Raising a lower bound with T1 and T2 operators, a few at a time: 6 electrons in 5 orbitals of aminocarbene with the three bonds at N each 32° out of plane

Aminocarbene (CH₃N, SMILES [CH]N), with the three bonds at N each 32° out of plane. Bond lengths in Å: C–N 1.29; N–H4 1.03. We keep 6 electrons in 5 localized RHF/def2-SVP orbitals, and freeze the other 10. Filled in the mean field: 1 = σ(N–H4), 2 = sp(N), 3 = sp(C). Empty: 4 = π*(C–N), 5 = σ*(N–H4).

Let a_p and b_p remove an up and a down electron from orbital p, and E_pq = a_p†a_q + b_p†b_q. Then H = Σ h_pq E_pq + ½ Σ (pq|rs) (E_pq E_rs − δ_qr E_ps) is defined by these rounded integrals, with h_pq = h_qp and (pq|rs) = (qp|rs) = (rs|pq). Any others are set to zero. That can drop small repulsion integrals. With that and the rounding, this H is only a model of the active space. Energies are in millihartree.
h11 = −3055, h22 = −2835, h33 = −2175, h44 = −2182, h55 = −2089, h12 = −123, h13 = 98, h14 = −61, h15 = −340, h23 = 31, h24 = 115, h25 = −56, h34 = 17, h35 = 19, h45 = −11
(11|11) = 733, (11|22) = 508, (11|33) = 274, (11|44) = 355, (11|55) = 659, (22|22) = 674, (22|33) = 295, (22|44) = 392, (22|55) = 491, (33|33) = 633, (33|44) = 516, (33|55) = 261, (44|44) = 572, (44|55) = 335, (55|55) = 651
(12|12) = 38, (13|13) = 3, (14|14) = 17, (15|15) = 166, (23|23) = 5, (24|24) = 68, (25|25) = 33, (34|34) = 65, (35|35) = 5, (45|45) = 9
(11|12) = 43, (11|13) = −11, (11|14) = 58, (11|15) = 36, (11|24) = −53, (11|25) = 39, (11|34) = −11, (11|35) = −22, (11|45) = 7, (22|12) = 27, (22|13) = −11, (22|14) = 21, (22|15) = 135, (22|23) = −2, (22|24) = −119, (22|25) = 13, (22|35) = −9, (22|45) = 19, (33|12) = −23, (33|14) = −30, (33|15) = 33, (33|23) = −3, (33|24) = 65, (33|25) = −12, (33|35) = 32, (44|12) = −21, (44|13) = −6, (44|14) = −27, (44|15) = 52, (44|23) = −3, (44|24) = 49, (44|25) = −9, (44|34) = 2, (44|35) = 17, (44|45) = 5, (55|12) = 31, (55|13) = −7, (55|14) = 51, (55|15) = 9, (55|24) = −59, (55|25) = 31, (55|34) = −9, (55|35) = −22, (55|45) = 4
(12|14) = 2, (12|15) = 12, (12|24) = −14, (12|25) = 31, (12|35) = −2, (12|45) = −7, (13|15) = −11, (13|23) = −2, (13|24) = 2, (13|34) = −7, (13|45) = −2, (14|15) = 2, (14|24) = −17, (14|35) = −6, (14|45) = 5, (15|24) = −37, (15|25) = 5, (15|34) = 3, (15|45) = 25, (23|24) = −2, (23|34) = 17, (24|25) = −4, (24|34) = −5, (24|35) = 8, (24|45) = −8, (25|34) = −2, (25|35) = −2, (25|45) = −8, (34|45) = 4

E₀ is the lowest energy of this finite-basis H for 6 electrons with total spin 0. ⟨H⟩ is linear in the moments γ_pq = ⟨E_pq⟩ and Γ(pq|rs) = ⟨E_pq E_rs⟩ − δ_qr γ_ps, the spin-free one- and two-electron reduced density matrices (RDMs). As H is real, we can take the state to be real, with γ_pq = γ_qp and Γ(pq|rs) = Γ(rs|pq) = Γ(qp|sr). Minimizing ⟨H⟩ over all values of the moments that meet a chosen set of necessary conditions is a semidefinite program, and gives a lower bound (the variational 2-RDM method, or bootstrap).

Our operators are the excitations E_pq, the triplet excitations M_pq = √6 b_p†a_q, the singlet pairs S_pq = b_q a_p + b_p a_q, the triplet pairs T_pq = √6 a_q a_p, the hole pairs S† and T†, and c_p = √2 a_p and c†. The square roots only clear fractions. Averaging a state over all directions of its spin leaves γ and Γ unchanged, so we always do so, for trial states too. Then γ and Γ determine the averages of our operators' products, through ⟨a_p†a_q⟩ = γ_pq/2, ⟨a_p†b_r†b_s a_q⟩ = [2Γ(pq|rs) + Γ(ps|rq)]/6 and ⟨a_p†a_r†a_s a_q⟩ = [Γ(pq|rs) − Γ(ps|rq)]/6, and the same with a and b exchanged.

The N-representability conditions that we impose are:
- Sum rules, two for the number of electrons and one for the total spin: Σ γ_pp = 6, Σ_r Γ(pq|rr) = 5γ_pq and Σ_r Γ(pr|rq) = −γ_pq.
- The square O†O has ⟨O†O⟩ ≥ 0 for every real combination O of the operators in a chosen basis, so that their moment matrix ⟨A†B⟩ is positive semidefinite. It has a block for each type of operator, and the constant 1 counts as type E. Complete blocks give the P (S, T), Q (S†, T†) and G (E, M) conditions.

For a cubic operator O, the three-body terms cancel in the anticommutator {O†, O} = O†O + OO†, which we take as its square. So ⟨{O†, O}⟩ ≥ 0 is one more condition on the same moments (Erdahl). Cubic operators in the basis get blocks of their own, with entries ⟨{A†, B}⟩. The blocks Ec and Ma hold the products E_pq c_r (spin 1/2) and M_pq a_r (spin 3/2), and if complete they give the T2 condition. Sc and Ta hold S_pq c_r (spin 1/2) and T_pq a_r (spin 3/2), and give T1. Not all are independent, as S_pq c_r + S_qr c_p + S_rp c_q = 0. As in the T2′ condition, block Ec can also take linear operators L′ and L″, through ⟨(O + L′)†(O + L′) + (O + L″)(O + L″)†⟩ ≥ 0. We still write this as ⟨{O†, O}⟩, counting L′ and L″ among O's terms and marking them, as in c1′ and c1″.

This H is small enough to diagonalize, so we do that first. To make a trial state, we take the main kets of the exact lowest state, and optimize and round their amplitudes. This trial state, which we don't normalize, gives an upper bound. In its kets, pq creates the singlet pair a_p†b_q† + a_q†b_p†, and pp creates a_p†b_p†.
ψ = 1000|11 22 33⟩ − 132|11 22 44⟩ − 93|22 33 55⟩ − 54|11 33 44⟩ + 21|15 24 33⟩ + 17|11 22 34⟩ + 17|11 24 33⟩ − 17|11 33 55⟩ − 17|12 33 44⟩ + 13|22 44 55⟩ − 11|22 33 44⟩ + 10|13 22 44⟩ − 9|11 24 35⟩ + 8|14 22 35⟩ + 6|11 22 45⟩ + 5|13 22 55⟩ − 5|15 33 44⟩ + 5|33 44 55⟩ − 4|11 22 35⟩ + 4|15 22 44⟩ − 3|11 23 44⟩ + 3|11 44 55⟩ − 3|15 22 33⟩ − 2|11 22 55⟩ + 2|11 33 45⟩ + 2|11 35 44⟩ − 2|12 33 55⟩ − 2|14 22 55⟩ + |13 24 55⟩ − |14 33 55⟩ − |22 34 55⟩
Its energy is U ≈ −9906.840, and its correlation energy, counted from its first ket, is 33. The orbitals hold 1.98, 1.99, 1.96, 0.05 and 0.02 electrons. By the gap we mean U minus the lower bound, and by a gain or loss a rise or fall of the lower bound. We also use E₀ to judge our progress and decide when to stop.

We start with every linear and quadratic operator in the basis. The bound is then −9908.606.

At each step we look for single operators or small groups that would rule out the current minimizer, and shortlist them, mainly by cheap estimates that use ψ. We try each candidate by solving again, and keep the one that raises the bound most per operator. Those that we show or work through are picked afterwards: the winner, and a sample that favours large gains and violations. Choices are made before rounding, and ties or very near ties are broken arbitrarily. Gains, losses and computed bounds follow from the rounded gaps, so a very small gain or loss shows as zero. Moments, matrix entries, weights and other diagnostics are each rounded from unrounded values, so they can disagree in the last digits, or show as zero when small. Numbers are computed in floating point unless they are called proved. Proved bounds are rounded outwards, and the windows between them come from the printed numbers, as do percentages. By the minimizer we mean the optimal moments, taken near their analytic centre if they aren't unique.

Step 1. The gap is 1.766. We try 26 candidates, and show 5.
The off-diagonal moments that lower the minimizer's energy most, relative to ψ, are Γ(15|15) = −0.189 (−0.184 in ψ; coefficient 166 in ⟨H⟩, counting every term with this moment), Γ(22|24) = 0.0364 (0.0329 in ψ; coefficient −238 in ⟨H⟩), Γ(11|24) = 0.067 (0.062 in ψ; coefficient −106 in ⟨H⟩) and Γ(24|24) = −0.114 (−0.105 in ψ; coefficient 68 in ⟨H⟩).
Gains from some candidates: M11a2 and M41a5 → 0.097; M23a4 and M42a3 → 0.024; S12c4, S12c5 and S25c1 → 0.087; S12c5 and S15c2 → 0.063; S12c5 and S25c1 → 0.063.
A larger group can help where its members can't. So when progress is slow, we may also add many of a block's operators at once, and repeatedly drop those that the certificate needs least. Of the groups along the way that are small enough for one step (never over 14) and keep over 15% of the gain that the pruning starts with, we take the one that gains most per operator. Blocks that are hardly violated or lack fewer than four operators are left out. A dash means that the operators added gain too little to be worth pruning, or that pruning left no such group. In block Ec the pruning starts from only 64 of the missing operators.
block | lowest eigenvalue if complete | missing operators | gain from all | group left by pruning | its gain | per operator
Ec | −0.019 | 135 | 1.720 | E11c5, E14c1, E15c1, E22c5, E24c2, E25c2, E31c4, E35c3, E41c5, E42c3, E51c1, E53c3, E54c4, c5″ | 0.392 | 0.028
Ma | −0.017 | 50 | 1.583 | M11a2, M11a4, M11a5, M12a5, M21a5, M22a4, M23a4, M24a5, M31a4, M31a5, M41a2, M41a5, M42a3, M54a5 | 0.648 | 0.046
Sc | −0.023 | 50 | 1.384 | S11c2, S11c5, S12c5, S14c5, S22c1, S25c1, S33c2, S44c1, S44c2, S44c5, S45c1, S55c1, S55c2, S55c3 | 0.605 | 0.043
We keep M11a2 and M41a5.

The dual solution is a certificate: it writes ⟨H⟩ as the bound plus nonnegative terms, such as weighted squares. A term's slack is its value in ψ, so the slacks add up to the gap and show where the bound, or ψ, falls short. In a tight certificate, an operator's square can therefore have a large weight only if the operator nearly annihilates ψ. A certificate's split into squares isn't unique, so squares that we quote in different places can come from different splits. In tables, O combines the new operators, and perhaps some already in the basis, so that its square has a negative average at the minimizer.

Step 2. The gap is 1.669. We try 46 candidates, and show 7.
Slack in each block or other part of the certificate, leaving out any that rounds to zero: E 0.79, M 0.41, S 0.10, S† 0.17, T† 0.09, Ma 0.11.
Terms with most slack, taking at most one from each block: the square of E24 − 0.78 E11 − 0.78 E55 + 0.79 + … with weight 91 has 0.37; the square of M23 + 0.86 M21 − 0.61 M22 − 0.59 M45 + … with weight 12 has 0.27; the square of M41a5 + 0.46 M11a2 with weight 27 has 0.11.
The minimizer has Γ(44|55) = 0.020 (0.003 in ψ). For A = M41a5, B = M11a2 and C = M21a2,
⟨{A†, A}⟩ = 3γ44 − 2Γ(11|44) + Γ(11|55) − Γ(14|41) − Γ(15|51) − 2Γ(44|55) − Γ(45|54) = 0.0013
⟨{A†, B}⟩ = −Γ(12|54) − 2Γ(14|52) = −0.0029, ⟨{B†, B}⟩ = 3γ11 − 3Γ(11|11) − Γ(11|22) − 2Γ(12|21) = 0.006
⟨{A†, C}⟩ = −Γ(22|45) − 2Γ(24|52) = 0.0036, ⟨{B†, C}⟩ = 3γ12 − 3Γ(11|12) − 3Γ(12|22) = 0.0033, ⟨{C†, C}⟩ = 3γ22 − Γ(11|22) − 2Γ(12|21) − 3Γ(22|22) = 0.010
So O = A + 0.5B − 0.5C has ⟨{O†, O}⟩ = −0.0029, against 0.0050 in ψ.
Adding M21a2 gains 0.051.
Other candidates:
add | O | ⟨{O†, O}⟩ | in ψ | gain
M11a5 | M41a5 − 0.7 M11a5 + 0.4 M11a2 | −0.0027 | 0.0059 | 0.027
M14a5 | M41a5 − 0.02 M14a5 | −0.00075 | 0.0051 | 0.018
M24a5 | M41a5 + 0.02 M24a5 | −0.0012 | 0.0038 | 0.077
M51a4 | M41a5 + 0.1 M51a4 | −0.00065 | 0.0044 | 0.017
S12c5, S25c1, S33c5 | S25c1 − 0.7 S12c5 − 0.1 S33c5 | −0.0058 | 0.0036 | 0.051
S25c1 | S25c1 | −0.00091 | 0.0033 | 0.003
We keep M24a5, which takes two electrons from π*(C–N) and σ*(N–H4) and puts one into sp(N). To see why M41a5 and M24a5 go together, note that (M41a5)†|12 33 44⟩ = (M24a5)†|11 22 33⟩. These kets have amplitudes −17 and 1000 in ψ, so they cancel in the adjoint of M41a5 + 0.017 M24a5. Its square averages to 0.0037 in ψ, against 0.0054 for M41a5 alone. The new certificate has M24a5 in the square of M41a5 + 0.37 M11a2 + 0.019 M24a5, with weight 39.

Step 3. The gap is 1.592. We try 64 candidates, and show 8.
The minimizer has Γ(44|55) = 0.020 (0.003 in ψ). For A = M41a5, B = M51a4 and C = M24a5,
⟨{A†, A}⟩ = 3γ44 − 2Γ(11|44) + Γ(11|55) − Γ(14|41) − Γ(15|51) − 2Γ(44|55) − Γ(45|54) = 0.0029
⟨{A†, B}⟩ = −3Γ(45|45) = −0.0180, ⟨{B†, B}⟩ = 3γ55 + Γ(11|44) − 2Γ(11|55) − Γ(14|41) − Γ(15|51) − 2Γ(44|55) − Γ(45|54) = 0.15
⟨{A†, C}⟩ = −3Γ(14|24) = −0.110, ⟨{B†, C}⟩ = 3Γ(15|25) = 0.02, ⟨{C†, C}⟩ = 3γ22 − 2Γ(22|44) − 2Γ(22|55) − Γ(24|42) − Γ(25|52) + Γ(44|55) − Γ(45|54) = 5.82
So O = A + 0.1B + 0.02C has ⟨{O†, O}⟩ = −0.0012, against 0.0028 in ψ.
Adding M51a4 gains 0.034.
Other candidates:
add | O | ⟨{O†, O}⟩ | in ψ | gain
M31a2 | M41a5 + 0.4 M11a2 − 0.1 M31a2 + 0.02 M24a5 | −0.0013 | 0.0018 | 0.043
M11a5 | M41a5 − 0.8 M11a5 + 0.02 M24a5 | −0.0028 | 0.0057 | 0.043
M11a5, M31a4 | M11a5 − 0.4 M41a5 + 0.2 M31a4 | −0.0031 | 0.0065 | 0.071
M14a5 | M41a5 − 0.02 M14a5 + 0.02 M24a5 | −0.0015 | 0.0035 | 0.040
M31a3 | M41a5 + 0.3 M11a2 − 0.2 M31a3 + 0.02 M24a5 | −0.00021 | 0.0025 | 0.002
S12c4, S12c5, S25c1 | S25c1 − 0.5 S12c5 − 0.1 S12c4 | −0.0023 | 0.0039 | 0.011
S25c1 | S25c1 | −0.00020 | 0.0033 | 0.000
We keep M31a2, which takes two electrons from σ(N–H4) and sp(N) and puts one into sp(C). Since M31a2 puts an electron into the nearly full sp(C), and its adjoint puts an electron into the nearly full sp(N), both nearly annihilate ψ, and its square averages to only 0.11 there. The new certificate has M31a2 in the square of M41a5 + 0.38 M11a2 − 0.09 M31a2 + …, with weight 43.

Step 4. The gap is 1.549. We try 63 candidates, and show 11.
The minimizer has γ55 = 0.0231 (0.0203 in ψ) and Γ(25|52) = −0.0198 (−0.0186 in ψ; coefficient 33 in ⟨H⟩). For A = S12c5 and B = S15c2,
⟨{A†, A}⟩ = 4 − 2γ11 − 2γ22 − 2γ55 + 2Γ(11|22) + Γ(11|55) + 2Γ(12|21) + Γ(22|55) = 0.0033
⟨{A†, B}⟩ = −2 + γ11 + γ22 + γ55 − Γ(11|22) − Γ(11|55) − Γ(12|21) − Γ(15|51) + Γ(25|52) = −0.00531, ⟨{B†, B}⟩ = 4 − 2γ11 − 2γ22 − 2γ55 + Γ(11|22) + 2Γ(11|55) + 2Γ(15|51) + Γ(22|55) = 0.0068
So O = A + 0.7B has ⟨{O†, O}⟩ = −0.00080, against 0.0020 in ψ.
Adding S12c5 and S15c2 gains 0.005, though neither helps alone.
Other candidates:
add | O | ⟨{O†, O}⟩ | in ψ | gain
M11a3, M21a3, M43a5 | M41a5 + 0.4 M11a3 − 0.4 M21a3 − 0.3 M31a2 − 0.1 M43a5 + 0.02 M24a5 | −0.0018 | 0.0048 | 0.054
M11a5 | M41a5 − 0.9 M11a5 + 0.02 M24a5 | −0.0028 | 0.0063 | 0.042
M11a5, M31a4 | M11a5 − 0.4 M41a5 + 0.2 M31a4 | −0.0033 | 0.0065 | 0.071
M14a5 | M41a5 − 0.02 M14a5 + 0.02 M24a5 | −0.0012 | 0.0035 | 0.045
M21a3, M22a3, M43a4 | M22a3 − 0.7 M43a4 + 0.3 M21a3 + 0.3 M31a2 | −0.0038 | 0.0032 | 0.100
M21a5 | M41a5 + 0.4 M11a2 + 0.2 M21a5 − 0.1 M31a2 + 0.02 M24a5 | −0.00021 | 0.0018 | 0.008
M42a4 | M41a5 + 0.4 M11a2 − 0.2 M42a4 − 0.1 M31a2 + 0.02 M24a5 | −0.00022 | 0.0017 | 0.005
M44a5 | M41a5 + 0.4 M11a2 + 0.2 M44a5 − 0.1 M31a2 + 0.015 M24a5 | −0.00052 | 0.0024 | 0.007
M51a4 | M41a5 + 0.1 M51a4 + 0.02 M24a5 | −0.0010 | 0.0028 | 0.039
S12c4, S12c5, S25c1 | S25c1 − 0.5 S12c5 − 0.1 S12c4 | −0.0027 | 0.0039 | 0.015
We keep M14a5, which takes two electrons from π*(C–N) and σ*(N–H4) and puts one into σ(N–H4).

Step 5. The gap is 1.504. We try 41 candidates, and show 13.
(a) The minimizer has Γ(44|55) = 0.020 (0.003 in ψ). For A = M41a5, B = M14a5, C = M24a5 and D = M34a5,
⟨{A†, A}⟩ = 3γ44 − 2Γ(11|44) + Γ(11|55) − Γ(14|41) − Γ(15|51) − 2Γ(44|55) − Γ(45|54) = 0.00428
⟨{A†, B}⟩ = −3Γ(14|14) = 0.0963, ⟨{B†, B}⟩ = 3γ11 − 2Γ(11|44) − 2Γ(11|55) − Γ(14|41) − Γ(15|51) + Γ(44|55) − Γ(45|54) = 5.83
⟨{A†, C}⟩ = −3Γ(14|24) = −0.1110, ⟨{B†, C}⟩ = 3γ12 − 2Γ(12|44) − 2Γ(12|55) − Γ(14|42) − Γ(15|52) = −0.01, ⟨{C†, C}⟩ = 3γ22 − 2Γ(22|44) − 2Γ(22|55) − Γ(24|42) − Γ(25|52) + Γ(44|55) − Γ(45|54) = 5.82
⟨{A†, D}⟩ = −3Γ(14|34) = 0.079, ⟨{B†, D}⟩ = 3γ13 − 2Γ(13|44) − 2Γ(13|55) − Γ(14|43) − Γ(15|53) = 0.00, ⟨{C†, D}⟩ = 3γ23 − 2Γ(23|44) − 2Γ(23|55) − Γ(24|43) − Γ(25|53) = 0.00, ⟨{D†, D}⟩ = 3γ33 − 2Γ(33|44) − 2Γ(33|55) − Γ(34|43) − Γ(35|53) + Γ(44|55) − Γ(45|54) = 5.83
So O = A − 0.02B + 0.02C − 0.014D has ⟨{O†, O}⟩ = −0.00041, against 0.0030 in ψ.
Adding M34a5 gains 0.053.
(b) The minimizer has Γ(13|45) = 0.010 (0.004 in ψ; coefficient −4 in ⟨H⟩) and Γ(11|55) = 0.0068 (0.0042 in ψ). For A = M11a5 and B = M31a4,
⟨{A†, A}⟩ = 3γ11 − 3Γ(11|11) − Γ(11|55) − 2Γ(15|51) = 0.0031
⟨{A†, B}⟩ = −2Γ(13|45) − Γ(15|43) = −0.0242, ⟨{B†, B}⟩ = 3γ33 − 2Γ(11|33) + Γ(11|44) − Γ(13|31) − Γ(14|41) − 2Γ(33|44) − Γ(34|43) = 0.130
So O = A + 0.2B has ⟨{O†, O}⟩ = −0.0014, against 0.0051 in ψ.
Adding M11a5 and M31a4 gains 0.074, and separately they gain 0.049 and 0.003.
(c) The minimizer has γ55 = 0.0232 (0.0203 in ψ) and Γ(25|52) = −0.0198 (−0.0186 in ψ; coefficient 33 in ⟨H⟩). For A = S25c1 and B = S24c1,
⟨{A†, A}⟩ = 4 − 2γ11 − 2γ22 − 2γ55 + Γ(11|22) + Γ(11|55) + 2Γ(22|55) + 2Γ(25|52) = 0.0001
⟨{A†, B}⟩ = −2γ45 + Γ(11|45) + 2Γ(22|45) + 2Γ(24|52) = −0.0090, ⟨{B†, B}⟩ = 4 − 2γ11 − 2γ22 − 2γ44 + Γ(11|22) + Γ(11|44) + 2Γ(22|44) + 2Γ(24|42) = 0.07
So O = A + 0.1B has ⟨{O†, O}⟩ = −0.0010, against 0.0030 in ψ.
Adding S24c1 and S25c1 gains 0.004, though neither helps alone.
Gains from other candidates: M11a3 → 0.003; M11a5 → 0.049; M21a3 → 0.012; M21a3, M22a3 and M43a4 → 0.155; M31a3 → 0.005; M31a5 → 0.001; M41a3 → 0.012; M44a5 → 0.008; M51a4 → 0.016; M54a5 → 0.003.
We keep M34a5, which takes two electrons from π*(C–N) and σ*(N–H4) and puts one into sp(C). The new certificate has M34a5 in the square of M41a5 + 0.21 M11a2 − 0.09 M31a2 − 0.01 M34a5 + …, with weight 61.

Step 6. The gap is 1.451. We try 41 candidates.
As a check, we then solve for each operator not yet in block Ma, with these gains: M11a3 → 0.008; M11a4 → 0.007; M11a5 → 0.056; M12a3 → 0.000; M12a4 → 0.000; M12a5 → 0.000; M13a4 → 0.003; M13a5 → 0.000; M21a2 → 0.009; M21a3 → 0.023; M21a4 → 0.001; M21a5 → 0.009; M22a3 → 0.003; M22a4 → 0.000; M22a5 → 0.004; M23a4 → 0.002; M23a5 → 0.000; M31a3 → 0.001; M31a4 → 0.003; M31a5 → 0.000; M32a3 → 0.000; M32a4 → 0.000; M32a5 → 0.001; M33a4 → 0.001; M33a5 → 0.003; M41a2 → 0.000; M41a3 → 0.014; M41a4 → 0.005; M42a3 → 0.000; M42a4 → 0.000; M42a5 → 0.006; M43a4 → 0.006; M43a5 → 0.004; M44a5 → 0.026; M51a2 → 0.000; M51a3 → 0.000; M51a4 → 0.015; M51a5 → 0.000; M52a3 → 0.000; M52a4 → 0.005; M52a5 → 0.000; M53a4 → 0.001; M53a5 → 0.000; M54a5 → 0.011.
The best of these is also the best of our candidates. We keep M11a5, which takes two electrons from σ(N–H4) and σ*(N–H4) and puts one into σ(N–H4).

Step 7. The gap is 1.395. We try 44 candidates, and show 7.
The minimizer has Γ(44|44) = 0.0449 (0.0417 in ψ) and Γ(13|45) = 0.012 (0.004 in ψ; coefficient −4 in ⟨H⟩). For A = M43a4, B = M22a3 and C = M51a4,
⟨{A†, A}⟩ = 3γ44 − Γ(33|44) − 2Γ(34|43) − 3Γ(44|44) = 0.0091
⟨{A†, B}⟩ = Γ(22|44) + 2Γ(24|42) = 0.0082, ⟨{B†, B}⟩ = 3γ22 − 3Γ(22|22) − Γ(22|33) − 2Γ(23|32) = 0.0078
⟨{A†, C}⟩ = −2Γ(13|45) − Γ(15|43) = −0.027, ⟨{B†, C}⟩ = 0, ⟨{C†, C}⟩ = 3γ55 + Γ(11|44) − 2Γ(11|55) − Γ(14|41) − Γ(15|51) − 2Γ(44|55) − Γ(45|54) = 0.15
So O = A − 0.8B + 0.2C has ⟨{O†, O}⟩ = −0.0038, against 0.0051 in ψ.
Adding M22a3, M43a4 and M51a4 gains 0.357, and separately they gain 0.002, 0.006 and 0.021.
Other candidates:
add | O | ⟨{O†, O}⟩ | in ψ | gain
M11a3 | M41a5 + 0.5 M11a3 − 0.15 M31a2 − 0.02 M14a5 + 0.02 M24a5 − 0.01 M34a5 | −0.00037 | 0.0037 | 0.007
M22a3, M43a4 | M22a3 − 0.9 M43a4 + 0.1 M31a2 + 0.02 M14a5 | −0.0035 | 0.0018 | 0.183
M31a4 | M11a5 + 0.2 M31a4 | −0.0023 | 0.0051 | 0.041
M41a4 | M41a5 + 0.2 M41a4 − 0.07 M31a2 − 0.015 M14a5 + 0.015 M24a5 − 0.01 M34a5 | −0.000067 | 0.0021 | 0.002
M44a5 | M41a5 + 0.25 M44a5 − 0.08 M31a2 − 0.015 M14a5 + 0.015 M24a5 − 0.014 M34a5 | −0.00010 | 0.0023 | 0.006
M54a5 | M41a5 − 0.5 M11a5 − 0.5 M54a5 − 0.02 M14a5 + 0.02 M24a5 − 0.01 M34a5 | −0.0017 | 0.0038 | 0.011
We keep M22a3, M43a4 and M51a4.

Step 8. The gap is 1.038. We try 45 candidates, and show 7.
Slack by part: E 0.48, M 0.12, S 0.11, S† 0.14, T† 0.08, Ma 0.11.
Terms with most slack: the square of E24 − 0.42 E11 − 0.42 E55 + 0.32 E44 + … with weight 150 has 0.26; the square of M41a5 − 0.54 M22a3 + 0.53 M43a4 − 0.24 M11a5 + … with weight 75 has 0.09; the square of S55 − 0.16 S15 + 0.13 S44 + 0.09 S11 + … with weight 75 has 0.08.
Off the diagonal, the energy is lowered most by Γ(14|33) = 0.012 (0.001 in ψ; coefficient −60 in ⟨H⟩), Γ(22|24) = 0.0356 (0.0329 in ψ; coefficient −238 in ⟨H⟩) and γ14 = 0.005 (0.000 in ψ; coefficient −122 in ⟨H⟩).
The minimizer has γ55 = 0.0232 (0.0203 in ψ) and Γ(25|52) = −0.0203 (−0.0186 in ψ; coefficient 33 in ⟨H⟩). For A = S25c1 and B = S24c1,
⟨{A†, A}⟩ = 4 − 2γ11 − 2γ22 − 2γ55 + Γ(11|22) + Γ(11|55) + 2Γ(22|55) + 2Γ(25|52) = 0.0000
⟨{A†, B}⟩ = −2γ45 + Γ(11|45) + 2Γ(22|45) + 2Γ(24|52) = −0.0092, ⟨{B†, B}⟩ = 4 − 2γ11 − 2γ22 − 2γ44 + Γ(11|22) + Γ(11|44) + 2Γ(22|44) + 2Γ(24|42) = 0.07
So O = A + 0.1B has ⟨{O†, O}⟩ = −0.0011, against 0.0030 in ψ.
Adding S24c1 and S25c1 gains 0.005, though neither helps alone.
Other candidates:
add | O | ⟨{O†, O}⟩ | in ψ | gain
M12a3, M21a3, M43a5 | M22a3 − 0.9 M43a4 + 0.6 M21a3 + 0.4 M31a2 + 0.2 M12a3 + 0.1 M43a5 | −0.0016 | 0.0040 | 0.083
M21a3 | M22a3 − 0.9 M43a4 + 0.3 M21a3 + 0.26 M31a2 − 0.1 M51a4 | −0.0011 | 0.0022 | 0.049
M21a3, M43a5 | M22a3 − M43a4 + 0.4 M21a3 + 0.3 M31a2 + 0.1 M43a5 − 0.1 M51a4 | −0.0031 | 0.0017 | 0.073
M31a5 | M41a5 − 0.7 M31a5 + 0.5 M11a2 − 0.14 M31a2 + 0.02 M24a5 − 0.015 M34a5 | −0.00038 | 0.0018 | 0.008
M44a5 | M41a5 + 0.8 M44a5 − 0.6 M11a5 + 0.1 M51a4 − 0.03 M34a5 | −0.0029 | 0.0081 | 0.021
M51a5 | M41a5 − 0.54 M11a5 − 0.5 M51a5 − 0.02 M34a5 + 0.013 M24a5 − 0.01 M14a5 | −0.00047 | 0.0034 | 0.007
We keep M21a3, which takes two electrons from σ(N–H4) and sp(C) and puts one into sp(N). Since M21a3 puts an electron into the nearly full sp(N), and its adjoint puts an electron into the nearly full σ(N–H4), both nearly annihilate ψ, and its square averages to only 0.025 there. The new certificate has M21a3 in the square of M22a3 − 0.94 M43a4 − 0.94 M41a5 + 0.13 M21a3 + …, with weight 54, and its cross terms with M21a3 supply −13 of the coefficient −42 of Γ(12|44) in ⟨H⟩.

Step 9. The gap is 0.989. We try 63 candidates, and show 4.
Gains from some candidates: M12a3 → 0.006; M22a5 → 0.029; M44a5 → 0.026; S24c1 and S25c1 → 0.004.
We again add many operators at once and prune them. In block Ec the pruning starts from only 64 of the missing operators.
block | lowest eigenvalue if complete | missing operators | gain from all | group left by pruning | its gain | per operator
Ec | −0.013 | 135 | 0.943 | E11c4, E15c2, E22c4, E22c5, E24c2, E24c4, E25c2, E33c4, E42c2, E43c3, E44c5, E45c4, E51c2 | 0.037 | 0.0028
Ma | −0.011 | 39 | 0.806 | M11a4, M12a5, M21a5, M22a4, M23a4, M23a5, M31a4, M31a5, M41a2, M42a3, M51a2, M51a5, M52a3, M54a5 | 0.512 | 0.037
Sc | −0.013 | 50 | 0.677 | S11c5, S22c1, S22c3, S22c5, S25c1, S33c1, S33c2, S35c1, S44c1, S44c2, S44c3, S45c2, S45c3, S55c1 | 0.221 | 0.016
We keep M11a4, M12a5, M21a5, M22a4, M23a4, M23a5, M31a4, M31a5, M41a2, M42a3, M51a2, M51a5, M52a3 and M54a5.

Step 10. The gap is 0.477. We try 30 candidates.
Slack by part: E 0.160, M 0.031, S 0.026, S† 0.048, T† 0.038, Ma 0.174.
Terms with most slack: the square of E15 − 0.52 E24 − 0.17 E33 + 0.61 + … with weight 311 has 0.11; the square of M23a4 + 0.67 M41a5 + 0.66 M31a5 + 0.61 M11a2 + … with weight 29 has 0.07.
As a check, we then solve for each operator not yet in block Ma, with these gains: M11a3 → 0.006; M12a3 → 0.015; M12a4 → 0.003; M13a4 → 0.020; M13a5 → 0.017; M21a2 → 0.012; M21a4 → 0.010; M22a5 → 0.014; M31a3 → 0.003; M32a3 → 0.012; M32a4 → 0.038; M32a5 → 0.010; M33a4 → 0.000; M33a5 → 0.012; M41a3 → 0.026; M41a4 → 0.012; M42a4 → 0.003; M42a5 → 0.004; M43a5 → 0.023; M44a5 → 0.028; M51a3 → 0.016; M52a4 → 0.006; M52a5 → 0.013; M53a4 → 0.001; M53a5 → 0.006.
The best of these is also the best of our candidates. We keep M32a4, which takes two electrons from sp(N) and π*(C–N) and puts one into sp(C). Note that M32a4|11 22 44⟩ = −M42a3|11 22 33⟩. These kets have amplitudes −132 and 1000 in ψ, so they cancel in M32a4 − 0.13 M42a3. Its square averages to 0.0030 in ψ, against 0.11 for M32a4 alone. The new certificate has M32a4 in the square of M21a5 − 0.6 M23a4 + 0.55 M32a4 − 0.55 M31a5 + …, with weight 41.

With 26 operators added, the bound is −9907.279 and the gap is 0.439. We stop here to keep the program small.

Gains from completing one block: Ec → 0.393; Ma → 0.256; Sc → 0.181; Ta → 0.000.
Completing every cubic block would leave a gap of 0.045.

Call an orbital full if it holds over 1.5 electrons in ψ, empty if under 0.5, and otherwise half-full. This is what the bound loses when a whole class of operators is taken out of the basis, leaving aside the constant and any linear operators:
block | takes electrons from | puts them into | operators | loss
Ma | full, full | full | 4 | 0.236
Ma | empty, full | full | 10 | 0.630
Ma | empty, empty | full | 3 | 0.199
Ma | full, full | empty | 4 | 0.187
Ma | empty, full | empty | 4 | 0.496
Ma | empty, empty | empty | 1 | 0.043

A cheaper search takes the candidate with the highest score per operator at each step, without trying the others. Let −v be the lowest eigenvalue that the candidate's block would have at the minimizer, and s the average in ψ of that eigenvector's square. To offset the factors √6, we divide the violations in blocks Ma and Ta by 1.5 before comparing them. From the same start, each score picks up to 25 operators, and stops sooner if it finds no candidate that fits. These are its picks, and the gap after each:
By the violation v: S25c1 → 1.737; S12c5 and S44c5 → 1.610; S11c5 → 1.574; S14c5, S35c4, S44c1 and S55c1 → 1.532; S33c1 → 1.409; S33c2 and S44c2 → 1.293; S22c1 → 1.197; S45c2 → 1.152; S15c4 → 1.118; S55c3 → 1.068; S35c1 → 1.048; S13c2 → 1.009; S24c1 → 0.955; S13c5 → 0.941; S11c4 → 0.922; S12c4, S22c4 and S33c4 → 0.872; S22c5 → 0.812; S24c5 → 0.795.
By the relative violation v/(v + s): M22a4 and M41a2 → 1.746; M33a4 → 1.622; M12a4 → 1.599; M31a5 → 1.567; M52a3 → 1.542; M42a4 → 1.533; M13a4 → 1.523; M23a4 → 1.512; M51a3 → 1.484; M54a5 → 1.481; M12a5 → 1.436; M11a5 → 1.409; M32a4 → 1.368; M41a3 → 1.279; M21a5 → 1.153; M43a4 → 1.019; M42a3 → 0.955; M33a5 → 0.936; M51a5 → 0.895; M23a5 → 0.808; M31a3 → 0.797; M51a2 → 0.708; M22a3 → 0.679; M13a5 → 0.613.
By their product v²/(v + s): S12c5 and S25c1 → 1.703; S44c5 → 1.610; S11c5 → 1.574; S14c5, S35c4, S44c1 and S55c1 → 1.532; S33c1 → 1.409; S33c2, S44c2 and S55c2 → 1.271; S11c2 → 1.232; S45c2 → 1.191; S15c4 → 1.150; S22c1 → 1.054; S55c3 → 1.011; S24c1 and S35c1 → 0.932; S13c2 → 0.862; S45c3 → 0.847; S34c2 → 0.787; S13c5 → 0.765; S11c4 → 0.734; S22c5 → 0.702.
The search above, which also added many operators at once and pruned them, left 0.477 after 25 operators.

The sum-of-squares certificate for the conditions that we chose, rounded to rational numbers and verified in exact arithmetic, proves E₀ ≥ −9907.279. These are some of its main squares:
weight | operator | slack
419 | E15 − 0.18 E24 − 0.15 E33 + 0.53 + … | 0.094
78 | M23a4 + 0.31 M31a5 − 0.23 M43a4 − 0.2 M21a5 + … | 0.049
73 | M41a5 − 0.44 M22a3 + 0.38 M11a2 + 0.36 M43a4 + … | 0.037
46 | M21a5 + 0.52 M12a5 + 0.4 M32a4 − 0.35 M11a4 + … | 0.025
36 | M31a5 + 0.4 M51a5 − 0.3 M54a5 + 0.27 M11a5 + … | 0.022
4.1 | M12a5 − 0.97 M54a5 − 0.96 M11a4 + 0.76 M51a5 + … | 0.014

With the trial state, we have proved −9907.279 ≤ E₀ ≤ −9906.839, a window of 0.440, or 1.3% of ψ's correlation energy. Our earlier diagonalization gave E₀ ≈ −9906.880, so the lower bound is off by 0.399 and the upper by 0.041.